CH⁶⁺ at a bond length of 0.2: a two-sided bound from Temple's inequality, and the terms that raise the lower bound

An electron moves around two fixed nuclei on the z axis: A, of charge 6, at z = −0.1, and B, of charge 1, at z = 0.1. Its distances are a from A and b from B. E is the ground-state energy. In atomic units, without the constant Coulomb energy between A and B,
  H = −∇²/2 + V, with V = −6/a − 1/b.
The task is to bound E from both sides, without a basis set. Proved bounds are rounded outwards at each step, starting from unrounded values. The window and the final percentages come from the printed energies, and a number after “at most” is rounded up.

Use the prolate spheroidal coordinates λ = 5(a + b) and μ = 5(a − b), and let p = λ² − μ², so that λ ≥ 1, −1 ≤ μ ≤ 1 and V = 50μ/p − 70λ/p. The lowest state is unique and has no nodes, so it is a function of λ and μ. With Δ = ∇²,
  |∇λ|² = 100(λ² − 1)/p, |∇μ|² = 100(1 − μ²)/p, ∇λ·∇μ = 0, Δλ = 200λ/p, Δμ = −200μ/p.

Let E₁ be the next level among states of this form, or the start of their continuum if there is none. On these states (H − E)(H − E₁) ≥ 0, as no level lies between. For a trial state with mean ⟨H⟩ < E₁ and variance σ² = ⟨H²⟩ − ⟨H⟩², that gives
  ⟨H⟩ − σ²/(E₁ − ⟨H⟩) ≤ E ≤ ⟨H⟩ (Temple's inequality).
E₁ may be replaced by a proved lower bound that is still above ⟨H⟩, but not by a variational estimate, which is too high. So first bound E₁ from below.

Give the nuclei shares κ₁ and κ₂ of the kinetic energy, with κ₁ + κ₂ = 1. The two parts are hydrogen-like, with levels −18/(κ₁n²) and −1/(2κ₂n²) for n ≥ 1. At the best split, these add up to −(6/n₁ + 1/n₂)²/2. By Weyl's inequality, n₁ = n₂ = 1 bounds the lowest level, and n₁ = 2, n₂ = 1 the second. This proves E₁ ≥ −8.

That argument ignores how much the two nuclei's lowest orbitals overlap. The Birman–Schwinger principle uses it. Let T = (k² − ∇²)/2. The eigenvalues of T⁻¹(1/a) are 1/(kn) for n ≥ 1, and the largest belongs to the Sturmian exp(−ka). So in the inner product ⟨f|T|g⟩,
  kT⁻¹(6/a + 1/b) ≤ 7/2 + (6Π₁ + Π₂)/2,
where Π₁ and Π₂ project on the two nuclei's Sturmians. Their overlap is O = (1 + w) exp(−w), with w = 0.2k, so the second largest eigenvalue of 6Π₁ + Π₂ is Λ = 3.5 − √(6.25 + 6O²). At most one level lies below −k²/2 if 7/2 + Λ/2 ≤ k. Iterate, working from unrounded values and rounding k up:
  k | O | Λ | 7/2 + Λ/2
  4 | 0.8088 | 0.3102 | 3.6551
  3.66 | 0.8330 | 0.2730 | 3.6365
  3.64 | 0.8344 | 0.2709 | 3.6354
The condition holds at k = 3.64, which proves E₁ ≥ −6.7.

The better of these is E₁ ≥ −6.7. Now take ψ = P exp(−S). For any function g,
  H(g exp(−S)) = (Wg + ∇S·∇g − Δg/2) exp(−S), with W = V + ΔS/2 − |∇S|²/2.
The variance is the mean square of Hψ/ψ − ⟨H⟩, the deviation of the local energy. Each round shows how much of it lies in a few regions, but chooses its term by scanning a fixed list of 18 terms for P and 3 for S. A constant in a denominator is tried at two values, and the better is used. Terms are ranked by the lower bound that they give. The best term, one of the next four, the one with the lowest ⟨H⟩ and a few drawn at random are shortlisted and optimized more thoroughly, and the best of them is kept. A large variational calculation, which is no part of the proof, is done first to set the regions and the constants, to measure gains and to judge when to stop.
The tables below are only computed. Those of the shortlists use unrounded values, and leave out near-ties with the best. For each state that is kept, P is optimized again after S is rounded, and ⟨H⟩ and σ² are enclosed by quadrature with rigorous error bounds.

Start with S = 0.653λ + 0.53μ and P = 1. The local energy is
  W = −21.32045(λ² − 1)/p − 14.045(1 − μ²)/p − 4.7λ/p − 3μ/p,
so its mean and variance follow from those of its terms, which are shown rounded:
  term | mean | covariances with the terms so far
  (λ² − 1)/p | 0.81310 | 0.04119
  (1 − μ²)/p | 0.18690 | −0.04119, 0.04119
  λ/p | 0.53096 | −0.04591, 0.04591, 0.1348
  μ/p | −0.09906 | 0.00862, −0.00862, −0.0713, 0.1061
Then ⟨H⟩ ≈ −22.15900 and σ² ≤ 1.34. Temple's correction is at most 1.34/15.4 ≤ 0.0871, which proves −22.2461 ≤ E ≤ −22.1589.

Round 1. Of five regions, which may overlap, those with the most variance are:
  region | probability | share of σ² | mean deviation there
  a < 0.08 | 8% | 24% | 0.2
  b < 0.1 | 4% | 48% | −1.7
  μ > 0.6 | 7% | 50% | −1.8
With S = αλ + βμ, some shortlisted terms for P have these values of ∇S·∇g − Δg/2:
  g = μ⁴: (200(5μ⁴ − 3μ²) + 400β(μ³ − μ⁵))/p
  g = μ²/λ: (−100/λ + 100μ²/λ³ + 100αμ²/λ² + 200βμ/λ + 300μ²/λ − 100αμ² − 200βμ³/λ)/p
  g = λμ: (100αμ(λ² − 1) + 100βλ(1 − μ²))/p
  g = μ²: (100(3μ² − 1) + 200β(μ − μ³))/p
  g = λ: (100α(λ² − 1) − 100λ)/p
With all the parameters optimized again for each shortlisted term:
  term | its coefficient | ⟨H⟩ | σ² | lower bound
  μ⁴ in P | 0.013 | −22.16180 | 0.622 | −22.2021
  μ²/λ in P | 0.023 | −22.15764 | 0.446 | −22.1865
  λμ in P | −0.027 | −22.13050 | 1.55 | −22.2312
  μ² in S | −0.027 | −22.16245 | 0.126 | −22.1706
  μ² in P | 0.028 | −22.16245 | 0.124 | −22.1704
  λ in P | no gain (meaning under about 1% of what is left to gain)
  μ⁴ in S | −0.013 | −22.16180 | 0.625 | −22.2023
Keep μ² in P. Rounded, S = 0.644λ + 0.51μ and P = 1 + 0.027μ².
Then ⟨H⟩ ≈ −22.162491 and σ² ≤ 0.124. Temple's correction is at most 0.124/15.4 ≤ 0.00806, which proves −22.17056 ≤ E ≤ −22.16249.

Round 2. Of five regions, which may overlap, those with the most variance are:
  region | probability | share of σ² | mean deviation there
  b < 0.1 | 4% | 22% | 0.06
  λ > 4.64 | 8% | 22% | 0.57
  μ > 0.6 | 7% | 19% | −0.11
With S = αλ + βμ, some shortlisted terms for P have these values of ∇S·∇g − Δg/2:
  g = μ: (100β(1 − μ²) + 100μ)/p
  g = λμ⁴: (300λ(3μ⁴ − 2μ²) + 400βλ(μ³ − μ⁵) + 100αμ⁴(λ² − 1))/p
  g = 1/λ: (100/λ³ + 100α/λ² − 100α)/p
With all the parameters optimized again for each shortlisted term:
  term | its coefficient | ⟨H⟩ | σ² | lower bound
  μ in P | −0.15 | −22.162527 | 0.0841 | −22.16797
  μ²/λ in P | −0.0061 | −22.163354 | 0.0998 | −22.16980
  λμ⁴ in P | −0.00091 | −22.162420 | 0.122 | −22.17030
  1/λ in P | −0.013 | −22.164868 | 0.0526 | −22.16827
Keep μ in P, although 1/λ in P gives a lower ⟨H⟩. Rounded, S = 0.644λ + 0.36μ and P = 1 + 0.041μ² − 0.155μ.
Then ⟨H⟩ ≈ −22.162639 and σ² ≤ 0.0826. Temple's correction is at most 0.0826/15.4 ≤ 0.00537, which proves −22.16801 ≤ E ≤ −22.16263.

Round 3. Of five regions, which may overlap, those with the most variance are:
  region | probability | share of σ² | mean deviation there
  a < 0.08 | 8% | 15% | −0.14
  λ > 4.64 | 8% | 33% | 0.57
  μ < −0.9 | 10% | 16% | −0.05
With S = αλ + βμ, some shortlisted terms for P have these values of ∇S·∇g − Δg/2:
  g = 1/(5 + λ − μ): (100(λ + μ)/(5 + λ − μ)² + 100α(1 − λ²)/(5 + λ − μ)² + 100β(1 − μ²)/(5 + λ − μ)² + 100(μ² − λ²)/(5 + λ − μ)³)/p
  g = λ²μ²: (100(μ² − λ²) + 200α(λ³μ² − λμ²) + 200β(λ²μ − λ²μ³))/p
  g = 1/λ²: (300/λ⁴ + 200α/λ³ − 100/λ² − 200α/λ)/p
With all the parameters optimized again for each shortlisted term:
  term | its coefficient | ⟨H⟩ | σ² | lower bound
  1/(5 + λ − μ) in P | −0.41 | −22.163862 | 0.0514 | −22.16719
  λ²μ² in P | −0.00054 | −22.162880 | 0.0772 | −22.16787
  1/λ in P | −0.014 | −22.164926 | 0.0155 | −22.16593
  1/λ² in P | −0.0058 | −22.164485 | 0.0269 | −22.16622
  λμ⁴ in P | 0.00048 | −22.162549 | 0.0833 | −22.16794
Keep 1/λ in P. Rounded, S = 0.651λ + 0.36μ and P = 1 + 0.0415μ² − 0.152μ − 0.0137/λ.
Then ⟨H⟩ ≈ −22.1649481 and σ² ≤ 0.0154. Temple's correction is at most 0.0154/15.4 ≤ 0.00100, which proves −22.165949 ≤ E ≤ −22.164948.

Round 4. Of five regions, which may overlap, those with the most variance are:
  region | probability | share of σ² | mean deviation there
  λ > 4.64 | 8% | 44% | 0.29
  μ < −0.9 | 10% | 16% | −0.05
  μ > 0.6 | 7% | 10% | 0.08
With S = αλ + βμ, some shortlisted terms for P have these values of ∇S·∇g − Δg/2:
  g = μ/λ: (100μ/λ³ + 100αμ/λ² + 100β/λ + 100μ/λ − 100αμ − 100βμ²/λ)/p
  g = λ²: (100(1 − 3λ²) + 200α(λ³ − λ))/p
With all the parameters optimized again for each shortlisted term:
  term | its coefficient | ⟨H⟩ | σ² | lower bound
  μ/λ in P | 0.0018 | −22.1649594 | 0.0144 | −22.165890
  λμ in P | −0.0016 | −22.1649351 | 0.0149 | −22.165901
  λ² in P | −0.0017 | −22.1653011 | 0.00513 | −22.165633
  μ²/λ in P | no gain
Keep λ² in P. Rounded, S = 0.644λ + 0.365μ and P = 1 + 0.0405μ² − 0.1485μ − 0.0085/λ − 0.0018λ².
Then ⟨H⟩ ≈ −22.1652534 and σ² ≤ 0.00589. Temple's correction is at most 0.00589/15.4 ≤ 3.83×10⁻⁴, which proves −22.165637 ≤ E ≤ −22.165253.

Round 5. Of five regions, which may overlap, those with the most variance are:
  region | probability | share of σ² | mean deviation there
  b < 0.1 | 4% | 9% | 0.06
  λ > 4.64 | 7% | 71% | −0.16
  μ > 0.6 | 7% | 21% | within ±0.005
With S = αλ + βμ, some shortlisted terms for P have these values of ∇S·∇g − Δg/2:
  g = λ³: (300(λ − 2λ³) + 300α(λ⁴ − λ²))/p
  g = μ³: (300(2μ³ − μ) + 300β(μ² − μ⁴))/p
  g = λμ²: (100λ(2μ² − 1) + 200βλ(μ − μ³) + 100αμ²(λ² − 1))/p
  g = μ⁶: (300(7μ⁶ − 5μ⁴) + 600β(μ⁵ − μ⁷))/p
With all the parameters optimized again for each shortlisted term:
  term | its coefficient | ⟨H⟩ | σ² | lower bound
  λ³ in P | 0.00019 | −22.1654183 | 0.00258 | −22.165585
  μ³ in P | 0.0020 | −22.1653263 | 0.00459 | −22.165623
  λμ² in P | −0.00023 | −22.1652991 | 0.00514 | −22.165631
  μ⁶ in P | 0.00036 | −22.1653044 | 0.00462 | −22.165603
Keep λ³ in P. Rounded, S = 0.64λ + 0.366μ and P = 1 + 0.0404μ² − 0.148μ − 0.006/λ − 0.0031λ² + 0.00019λ³.
Then ⟨H⟩ ≈ −22.1654099 and σ² ≤ 0.00274. Temple's correction is at most 0.00274/15.4 ≤ 1.78×10⁻⁴, which proves −22.165588 ≤ E ≤ −22.165409.

Round 6. Of five regions, which may overlap, those with the most variance are:
  region | probability | share of σ² | mean deviation there
  λ > 4.64 | 8% | 38% | 0.03
  μ < −0.9 | 10% | 20% | 0.030
  μ > 0.6 | 7% | 17% | −0.023
With S = αλ + βμ, some shortlisted terms for P have these values of ∇S·∇g − Δg/2:
  g = μ⁵: (500(3μ⁵ − 2μ³) + 500β(μ⁴ − μ⁶))/p
  g = 1/(2 + λ − μ): (100(λ + μ)/(2 + λ − μ)² + 100α(1 − λ²)/(2 + λ − μ)² + 100β(1 − μ²)/(2 + λ − μ)² + 100(μ² − λ²)/(2 + λ − μ)³)/p
With all the parameters optimized again for each shortlisted term:
  term | its coefficient | ⟨H⟩ | σ² | lower bound
  μ⁵ in P | no gain
  μ³ in S | −0.012 | −22.1653775 | 0.00292 | −22.165566
  1/λ² in P | 0.0039 | −22.1654621 | 0.00171 | −22.165573
  1/(2 + λ − μ) in P | 0.0085 | −22.1654054 | 0.00263 | −22.165576
  μ⁴ in P | 0.00064 | −22.1654163 | 0.00210 | −22.165552
Keep μ⁴ in P, although 1/λ² in P gives a lower ⟨H⟩. Rounded, S = 0.6404λ + 0.36μ and P = 1 + 0.0405μ² − 0.1542μ − 0.0066/λ − 0.003λ² + 0.00018λ³ + 0.0007μ⁴.
Then ⟨H⟩ ≈ −22.1654139 and σ² ≤ 0.00216. Temple's correction is at most 0.00216/15.4 ≤ 1.41×10⁻⁴, which proves −22.165555 ≤ E ≤ −22.165413.
Only six rounds were planned, so stop here.

The window is 1.4×10⁻⁴ wide, at most 6.5×10⁻⁶ of the binding energy below the continuum at 0. The large variational calculation gives E ≈ −22.165512 and E₁ ≤ −6.1 (computed). So 30% of the window lies below E, and a better bound on E₁ could cut Temple's correction by at most 4%.